Weighted cluster bounds for the periodic Anderson model on the trellis lattice at n = 17/8

Spin-½ electrons move on an infinite two-dimensional lattice with sites A and B in each cell. Each site i also has a second orbital, labelled i′. Each cell's bonds, with the far end's cell offset in brackets, are of three types:
  α (legs): A–A(1,0), B–B(1,0), with t = 1
  β (rungs): A–B, with t = 1.5
  γ (between ladders): B–A(0,1), B–A(1,1), with t = 1
Each site has five bonds.

  H = −Σ_bonds t T_ij + Σ_sites [U₂ d_i′ + ε′ n_i′ − v T_ii′],

with T_ij = Σ_σ (c†_iσ c_jσ + h.c.), n_i = n_i↑ + n_i↓ and d_i = n_i↑ n_i↓. Here U₂ = 2, ε′ = −1 and v = 0.75. There are n = 17/8 electrons per site, or 17/4 per cell, and e is the ground-state energy per site. How well do clusters of 2 to 4 sites, and stars, bound e from below?

Bounds are rounded outwards (lower ones down, upper ones up), and levels are rounded down unless marked “about”. Unless stated otherwise, gaps and percentages come from the printed numbers.

Single bonds. Sharing each site's terms equally among its bonds writes H − μ Σ (n_i + n_i′), with μ = 0.8, as a sum of two-site operators h.
  α, 2 per cell: h = −T_12 − 0.15(T_11′ + T_22′) + 0.4(d_1′ + d_2′) − 0.36(n_1′ + n_2′) − 0.16(n_1 + n_2). With N = 0 to 8 electrons the lowest levels are 0, −0.76 − 0.05√73 ≥ −1.1873, −2.3743, −2.7485, −3.0818, −3.0685, −3.0143, −1.72 − 0.05√73 ≥ −2.1473 and −1.28.
  β, 1 per cell: h = −1.5 T_12 − 0.15(T_11′ + T_22′) + 0.4(d_1′ + d_2′) − 0.36(n_1′ + n_2′) − 0.16(n_1 + n_2). The levels are 0, −1.01 − 0.05√178 ≥ −1.6771, −3.3542, −3.7254, −4.0685, −4.0454, −3.9942, −1.97 − 0.05√178 ≥ −2.6371 and −1.28.
  γ, 2 per cell: the same h as α.
A cell has ⟨Σ (n_i + n_i′)⟩ = 4.25, so e ≥ [2 × (−3.0818) − 4.0685 + 2 × (−3.0818) + 0.8 × 4.25]/2 ≥ −6.4979.

Stars. Give each site its own terms, with μ = 0.4, and half of each of its bonds. Its neighbours then enter through a single orbital 2, with hopping ½√(Σt²).
  Σt² = 4 × 1² + 1.5², so h = −1.25 T_12 − 0.75 T_11′ + 2 d_1′ − 1.4 n_1′ − 0.4 n_1, with lowest levels 0, −2.0418, −3.8656, −4.5910, −4.3237, −3.0073 and −1.6 for N = 0 to 6.
So e ≥ [2 × (−4.5910) + 0.4 × 4.25]/2 = −3.7410.

Upper bounds come from trial states. Uncorrelated sites, filled at random so as to minimize just the on-site terms, have energy about −1.9962. A Hartree–Fock state in a tripled cell (local spins up to 0.38 per orbital, hardly any net spin) gives e ≤ −3.2882. Separate strips holding 7/10 of the bonds, in matrix-product states of bond dimension 50, give e ≤ −3.1031. A gap is the distance from a lower bound to −3.2882, relative to the energy −1.9962 + 3.2882 = 1.2920 gained over the uncorrelated sites.

Anderson's clusters. Averaging a ground state over the lattice's symmetries keeps its energy and gives equivalent terms equal means. All sites are equivalent. So if a cluster operator h has the same total coefficient, for each type of term, as one cell of H − μ Σ (n_i + n_i′), then 2e − 4.25μ = ⟨h⟩, which is at least the lowest level λ of h over all sectors of particle number and Sᶻ. Each bound has its own best μ, and a cluster's means refer to a mixture of the lowest states of h with the right density. Several clusters (I, II, …) may share h, and then their λ add. In equal sharing, each of them counts once for every symmetric copy that it has per cell. The table gives the lower bound on e when each total is shared equally, and when the shares are optimized. Sites are named by position, so B10 is site B of cell (1,0).
row | sites | shape | bonds | largest sector | equal weights | optimized | gap | seconds
(a) | B00 A01 A11; A00 B00 A10 | triangle; path | 1α 2γ; 1α 1β | 400 | −5.0029 | −4.6269 | 104% | 2
(b) | A00 B00 B10 A11 | triangle, one dangling site | 1α 1β 2γ | 4900 | −4.5354 | −4.2378 | 73% | 31
No row reaches the star bound.

Number the sites as listed, from 1. Row (a) has bonds α 23, γ 12 13 in I and α 13, β 12 in II. In its certificate, at μ = 0.8, h is the sum over rows of the coefficient times the average of the operators.
operators | equal share | mean at equal shares (uncertified) | optimized coefficient, rounded
T_ii′, total −1.5:
  I: T_11′ | 1/9 | 0.24 | −0.22
  I: T_22′, T_33′ | 2/9 | 0.36 | −0.16
  II: T_11′ | 2/9 | 0.31 | −1.12
  II: T_22′ | 2/9 | 0.92 | 0
  II: T_33′ | 2/9 | 0.98 | 0
T_ij on α bonds, total −2:
  I: T_23 | 1/3 | 1.18 | −0.85
  II: T_13 | 2/3 | 1.30 | −1.15
d_i′, total 4:
  I: d_1′ | 1/9 | 0.02 | 0.81
  I: d_2′, d_3′ | 2/9 | 0.05 | 0.58
  II: d_1′ | 2/9 | 0.03 | 2.61
  II: d_2′ | 2/9 | 0.26 | 0
  II: d_3′ | 2/9 | 0.25 | 0
n_i′, total −3.6:
  I: n_1′ | 1/9 | 1.01 | −0.66
  I: n_2′, n_3′ | 2/9 | 1.03 | −0.49
  II: n_1′ | 2/9 | 1.03 | −2.45
  II: n_2′ | 2/9 | 1.23 | 0
  II: n_3′ | 2/9 | 1.22 | 0
n_i, total −1.6:
  I: n_1 | 1/9 | 0.78 | −0.71
  I: n_2, n_3 | 2/9 | 0.64 | −1.47
  II: n_1 | 2/9 | 1.02 | 0.58
  II: n_2 | 2/9 | 1.22 | 0
  II: n_3 | 2/9 | 1.27 | 0
The terms that leave no choice add −2(T_12 + T_13)/2 on I; −1.5 T_12 on II.
With 0, 1, 2, … electrons the lowest levels are about 0.00, −2.64, −5.28, −5.96, −6.22, −6.467, −6.503, −6.503, −6.466, −6.31, −6.14, −5.72, −5.27 on I; 0.00, −2.98, −5.18, −6.149, −6.155, −6.155, −6.155, −6.155, −6.155, −6.155, −6.155, −3.66, −1.13 on II. The proved minima give e ≥ [−6.5034 − 6.1547 + 0.8 × 4.25]/2 ≥ −4.6291. A separate certificate, not shown, has less rounded coefficients, and its own minima over all particle numbers give −4.6269. Equal weights let ⟨T_33′⟩ in II exceed ⟨T_11′⟩ in I by 0.74, and the optimum brings both to about 0.85.

Reweighting (a) gains 0.3760, or 22% of its gap at equal weights. By the unrounded bounds of separate runs, reweighting only n_i′ with n_i gives 50% of that gain, only T_ii′ with T_ij gives 19% and only d_i′ gives 7%. Reweighting all but n_i′ with n_i gives 19%, all but T_ii′ with T_ij gives 53% and all but d_i′ gives 94%.

The gap 1.3387 of (a) splits among the terms of H by the difference of their uncertified means:
term | coefficient per site | mean in the bound | in the best trial state | part of the gap
T_ii′ | −0.75 | 0.849 | 0.853 | −0.003
T_ij on α bonds | −1 | 1.080 | 0.459 | 0.621
T_ij on β bonds | −0.75 | 1.405 | 1.070 | 0.251
T_ij on γ bonds | −1 | 1.176 | 0.595 | 0.581
d_i′ | 2 | 0.296 | 0.150 | −0.292
n_i′ | −1 | 1.272 | 1.091 | 0.181

Result: −3.7410 ≤ e ≤ −3.2882, a gap of 35%. The lower bound comes from the stars, as worked above.